Weighted Anderson clusters for the spin-½ Heisenberg chain of linked isosceles triangles

Each cell n ∈ ℤ has spins aₙ, bₙ and cₙ of length ½ (ħ = 1), and

H = Σₙ [−aₙ·bₙ − bₙ·cₙ + aₙ·cₙ + 0.5 cₙ·aₙ₊₁].

Bound the ground-state energy per cell, e, by sharing each coupling among its copies in a finite cluster, equally and then optimally.

Gaps come from the printed, rounded bounds.

If the translates of K add up to H, then e is at least K's lowest level. All bounds are verified and rounded outwards. On the consecutive sites a₁, b₁, c₁, a₂ (written a₁…a₂), equal shares give

K = −a₁·b₁ − b₁·c₁ + a₁·c₁ + (1/2) c₁·a₂.

For total spin 1, with a₁ + b₁ and a₁ + b₁ + c₁ of lengths (0, ½), (1, ½) or (1, 3/2), the matrix is [[7/8, −√3/2, 0], [−√3/2, −7/24, √2/6], [0, √2/6, −11/24]]. The sectors of K begin at (1 − 2√13)/8 ≈ −0.776 for total spin 0 (2 multiplets), −0.8614 for 1 (3) and −0.125 for 2 (1). The lowest is a root of 512λ³ − 64λ² − 680λ − 211. So e ≥ −0.862.

On a₁…a₃, equal shares give

K = −(1/2) (a₁·b₁ + a₂·b₂ + b₁·c₁ + b₂·c₂) + (1/2) (a₁·c₁ + a₂·c₂) + (1/4) (c₁·a₂ + c₂·a₃).

The sectors of K begin at −0.825 for total spin ½ (14 multiplets), −0.833 for 3/2 (14), −0.572 for 5/2 (6) and −0.125 for 7/2 (1). So e ≥ −0.833.

The lowest multiplet has ⟨a₁·b₁⟩ = 0.05 and ⟨a₂·b₂⟩ = 0.10; ⟨b₁·c₁⟩ = −0.006 and ⟨b₂·c₂⟩ = 0.033; ⟨a₁·c₁⟩ = −0.66 and ⟨a₂·c₂⟩ = −0.46; ⟨c₁·a₂⟩ = −0.24 and ⟨c₂·a₃⟩ = −0.50. To first order, moving part of a positive coupling to a copy with a higher mean, or of a negative coupling to a copy with a lower mean, raises the level, though the joint optimum need not follow this for every copy. Optimizing and rounding gives

K = −0.25 a₁·b₁ − 0.75 a₂·b₂ − 0.3 b₁·c₁ − 0.7 b₂·c₂ + 0.25 a₁·c₁ + 0.75 a₂·c₂ + 0.3 c₁·a₂ + 0.2 c₂·a₃.

The sectors of K begin at −0.810 for total spin ½, −0.8112 for 3/2, −0.681 for 5/2 and −0.125 for 7/2. So e ≥ −0.812. This cluster's −0.810 in the table below uses the shares before rounding.

Matrix-product states of bond dimension χ give e ≤ −0.767 (χ = 2), −0.7888 (χ = 4), −0.7902 (χ = 8), −0.7916 (χ = 16) and −0.7918 (χ = 32 to 48). For 13 of the 30 clusters tried, picked by their results, the table has the lower bound with equal shares, that level's total spin, and the bound with optimized shares. A gap is the distance to −0.7918 as a fraction of |e| ≈ 0.7918.

cluster | spins | states | equal shares | total spin | gap | optimized | gap | time
a₁…a₂ | 4 | 16 | −0.862 | 1 | 8.9% | −0.862 | 8.9% | 0.02 s
c₁…a₃ | 5 | 32 | −0.844 | ½ | 6.6% | −0.844 | 6.6% | 0.01 s
a₁…c₂ | 6 | 64 | −0.846 | 0 | 6.8% | −0.844 | 6.6% | 0.02 s
a₁…a₃ | 7 | 128 | −0.833 | 3/2 | 5.2% | −0.810 | 2.3% | 0.05 s
c₁…a₄ | 8 | 256 | −0.822 | 0 | 3.8% | −0.810 | 2.3% | 0.1 s
a₁…c₃ | 9 | 512 | −0.818 | ½ | 3.3% | −0.806 | 1.8% | 0.2 s
a₁…a₄ | 10 | 1024 | −0.820 | 2 | 3.6% | −0.7993 | 0.95% | 0.2 s
b₁…b₄ | 10 | 1024 | −0.957 | 0 | 21% | −0.810 | 2.3% | 0.3 s
c₁…c₄ | 10 | 1024 | −0.820 | 2 | 3.6% | −0.7993 | 0.95% | 0.2 s
c₁…a₅ | 11 | 2048 | −0.812 | ½ | 2.6% | −0.7982 | 0.81% | 0.2 s
a₁…c₄ | 12 | 4096 | −0.811 | 0 | 2.4% | −0.7981 | 0.80% | 2 s
c₁…c₅ | 13 | 8192 | −0.813 | 3/2 | 2.7% | −0.7951 | 0.42% | 2 s
c₁…a₆ | 14 | 16384 | −0.809 | 0 | 2.2% | −0.7950 | 0.40% | 10 s

So −0.7950 ≤ e ≤ −0.7918. The lower bound comes from the row c₁…a₆, by a separate certificate that is not printed. Optimized, a₁…c₃ already beats the −0.809 of 14 spins with equal shares. The cluster b₁…b₄, which cuts a₁·b₁, a₁·c₁ on the left and b₄·c₄, a₄·c₄ on the right, leaves an optimized gap of 0.0182, which is 2.4 times the 0.0075 of c₁…c₄, which cuts b₁·c₁, a₁·c₁ on the left and c₄·a₅ on the right. On c₁…a₅ optimizing gains 0.0138. With the rest kept equal, reweighting aₙ·bₙ and bₙ·cₙ alone recovers 26% of the unrounded gain; aₙ·cₙ alone, 23%; cₙ·aₙ₊₁ alone, 89% (separate gains need not add up).

On c₁…a₆, the rounded shares below, listed from left to right, prove e ≥ −0.7954. This cluster's −0.7950 in the table above uses the shares before rounding. At the optimum, some state of the lowest level gives all copies of a term one mean. The means are uncertified.

term | copies' means at equal shares | new shares | common mean at the optimum | trial state
aₙ·bₙ | 0.02, 0.01, 0.03, 0.08 | −0.13, −0.36, −0.37, −0.14 | 0.027 | 0.021
bₙ·cₙ | 0.08, 0.03, 0.01, 0.02 | −0.14, −0.36, −0.36, −0.14 | 0.027 | 0.021
aₙ·cₙ | −0.54, −0.66, −0.66, −0.54 | 0.13, 0.37, 0.36, 0.14 | −0.630 | −0.654
cₙ·aₙ₊₁ | −0.42, −0.19, −0.17, −0.19, −0.42 | 0.03, 0.12, 0.2, 0.12, 0.03 | −0.224 | −0.192

Periodic rings have the uncertified energies per cell −0.8040 for 3 cells (below [−0.7950, −0.7918]), −0.7976 for 4 (below) and −0.7934 for 5 (inside).

With coupling J on cₙ·aₙ₊₁, the cluster a₁…a₃ has these rounded best shares. The upper bounds use χ ≤ 16.

J | equal-share bound | shares of aₙ·bₙ | bₙ·cₙ | aₙ·cₙ | cₙ·aₙ₊₁ | e ≥ | e ≤
0.25 | −0.76751 | −0.24, −0.76 | −0.24, −0.76 | 0.16, 0.84 | 0.14, 0.11 | −0.7615 | −0.7591
0.75 | −0.949 | −0.2, −0.8 | −0.3, −0.7 | 0.3, 0.7 | 0.5, 0.25 | −0.915 | −0.878
1 | −1.093 | −0.25, −0.75 | −0.4, −0.6 | 0.4, 0.6 | 0.75, 0.25 | −1.055 | −1.025
1.5 | −1.416 | −0.25, −0.75 | −0.5, −0.5 | 0.5, 0.5 | 1.25, 0.25 | −1.377 | −1.352